A donor with 43 nuclei, in a field

An electron spin 1/2 has H = 500 Sᶻ + Σ A S·I (model values, MHz) with 1 × ⁷⁵As (I = 3/2, A = 60), 6 × ²⁹Si (I = 1/2, A = 40), 12 × ²⁹Si (I = 1/2, A = 30) and 24 × ²⁹Si (I = 1/2, A = 8). Bound the lowest energy E at M = Sᶻ + Σ Iᶻ = −16, 0 and 16.

Bounds are rounded outwards (lower ones down, upper ones up), and the pieces' minima and the coefficients in Hψ/ψ are rounded down. Gains and percentages come from the printed bounds.

A star of bonds has no sign problem, so by Perron–Frobenius each group's total spin K is maximal in the lowest state, K = (3/2, 3, 6, 12). Give each a piece A S·K + βSᶻ − μm, with m = Sᶻ + Kᶻ. These sum to H − μM if Σβ = 500 + 3μ, and then E ≥ μM + the sum of their minima. Their lower Breit–Rabi levels are −A/4 − μm − ½√(A²(K+½)² + 2Aβm + β²), or AK/2 ± β/2 − μm in the stretched states m = ±(K+½). With μ = 0, β = (216, 161, 110, 13) gives E ≥ −162.459 − 149.393 − 154.491 − 58.038 = −524.381 at every M.

Barta's bound is E ≥ min Hψ/ψ for any ψ > 0, with the off-diagonal elements made negative. View a group as 2K qubits with n up, and take ψ = Π zⁿ. To the diagonal energy, flip-flops add −Σ|A|z(2K − n)/2 with the electron up, and −Σ|A|n/(2z) with it down.

M = −16. The basis state Sᶻ = −1/2, Kᶻ = (3/2, 1, −6, −12) gives E ≤ −(500 + 60×3/2 + 40×1 − 30×6 − 8×12)/2 = −177. With μ = −15 the minima are:
  A = 60, β = 60, at m = 0: −15 − ½√(120² + 60²) ≥ −82.083
  A = 40, β = 113, at m = −3/2: −10 − 22.5 − ½√(140² − 13560 + 113²) ≥ −101.073
  A = 30, β = 174, at m = −7/2: −7.5 − 52.5 − ½√(195² − 36540 + 174²) ≥ −149.109
  A = 8, β = 108, at m = −23/2: −2 − 172.5 − ½√(100² − 19872 + 108²) ≥ −195.667
So E ≥ −82.083 − 101.073 − 149.109 − 195.667 + 240 = −287.932. With z = (1.5, 0.92, 0.56, 0.11), Hψ/ψ is at least:
  electron up, Σn = 6: −349.76 + 75n₁ + 38.4n₂ + 23.4n₃ + 4.44n₄, least at (0, 0, 0, 6): −323.12
  electron down, Σn = 7: −7 − 50n₁ − 41.74n₂ − 41.786n₃ − 40.364n₄, least at (3, 0, 4, 0): −324.144
So E ≥ −324.144 by Barta. Diagonalizing 173 states certifies [−249.475, −249.474], with ⟨Kᶻ⟩ ≈ (0.14, −0.82, −3.32, −11.73).

M = 0. The basis state Sᶻ = −1/2, Kᶻ = (3/2, 3, 6, −10) gives E ≤ −(500 + 60×3/2 + 40×3 + 30×6 − 8×10)/2 = −405. With μ = −5.6 the minima are:
  A = 60, β = 119.2, at m = 1: −15 + 5.6 − ½√(120² + 14304 + 119.2²) ≥ −112.977
  A = 40, β = 69, at m = 5/2: −10 + 14 − ½√(140² + 13800 + 69²) ≥ −93.675
  A = 30, β = 106, at m = 9/2: −7.5 + 25.2 − ½√(195² + 28620 + 106²) ≥ −121.836
  A = 8, β = 189, at m = −19/2: −2 − 53.2 − ½√(100² − 28728 + 189²) ≥ −120.379
So E ≥ −112.977 − 93.675 − 121.836 − 120.379 = −448.867. With z = (1.8, 1.8, 1.8, 1.8), Hψ/ψ is at least:
  electron up, Σn = 22: −867.8 + 84n₁ + 56n₂ + 42n₃ + 11.2n₄, least at (0, 0, 0, 22): −621.4
  electron down, Σn = 23: −7 − 46.667n₁ − 31.112n₂ − 23.334n₃ − 6.223n₄, least at (3, 6, 12, 2): −626.127
So E ≥ −626.127 by Barta. Diagonalizing 728 states certifies [−417.92, −417.91], with ⟨Kᶻ⟩ ≈ (1.44, 2.87, 5.68, −9.52).

M = 16. The basis state Sᶻ = −1/2, Kᶻ = (3/2, 3, 6, 6) gives E ≤ −(500 + 60×3/2 + 40×3 + 30×6 + 8×6)/2 = −469. With μ = −2.8 the minima are:
  A = 60, β = 166, at m = 1: −15 + 2.8 − ½√(120² + 19920 + 166²) ≥ −136.575
  A = 40, β = 114, at m = 5/2: −10 + 7 − ½√(140² + 22800 + 114²) ≥ −120.682
  A = 30, β = 60.6, at m = 11/2: −7.5 + 15.4 − ½√(195² + 19998 + 60.6²) ≥ −116.293
  A = 8, β = 151, at m = 11/2: −2 + 15.4 − ½√(100² + 13288 + 151²) ≥ −93.942
So E ≥ −136.575 − 120.682 − 116.293 − 93.942 − 44.8 = −512.292. With z = (3.89, 6.33, 8.78, 35.7), Hψ/ψ is at least:
  electron up, Σn = 38: −6110.3 + 146.7n₁ + 146.6n₂ + 146.7n₃ + 146.8n₄, least at (3, 6, 12, 17): −534.6
  electron down, Σn = 39: −7 − 37.713n₁ − 23.16n₂ − 16.709n₃ − 4.113n₄, least at (3, 6, 12, 18): −533.641
So E ≥ −534.6 by Barta. Diagonalizing 173 states certifies [−481.50, −481.49], with ⟨Kᶻ⟩ ≈ (1.47, 2.93, 5.84, 6.25).

Each bound's distance from the upper end of E's enclosure, relative to that end's gain below the basis state. The last two bounds optimize a log ψ that is quadratic in the n's:
M | gain | pieces | Barta | quadratic, lower | quadratic, upper
−16 | 72.474 | 53% | 103% | −250.50 (1.4%) | −249.469 (<0.01%)
0 | 12.91 | 240% | 1613% | −432.76 (115%) | −417.53 (2.9%)
16 | 12.49 | 247% | 425% | −488.11 (53%) | −481.37 (0.96%)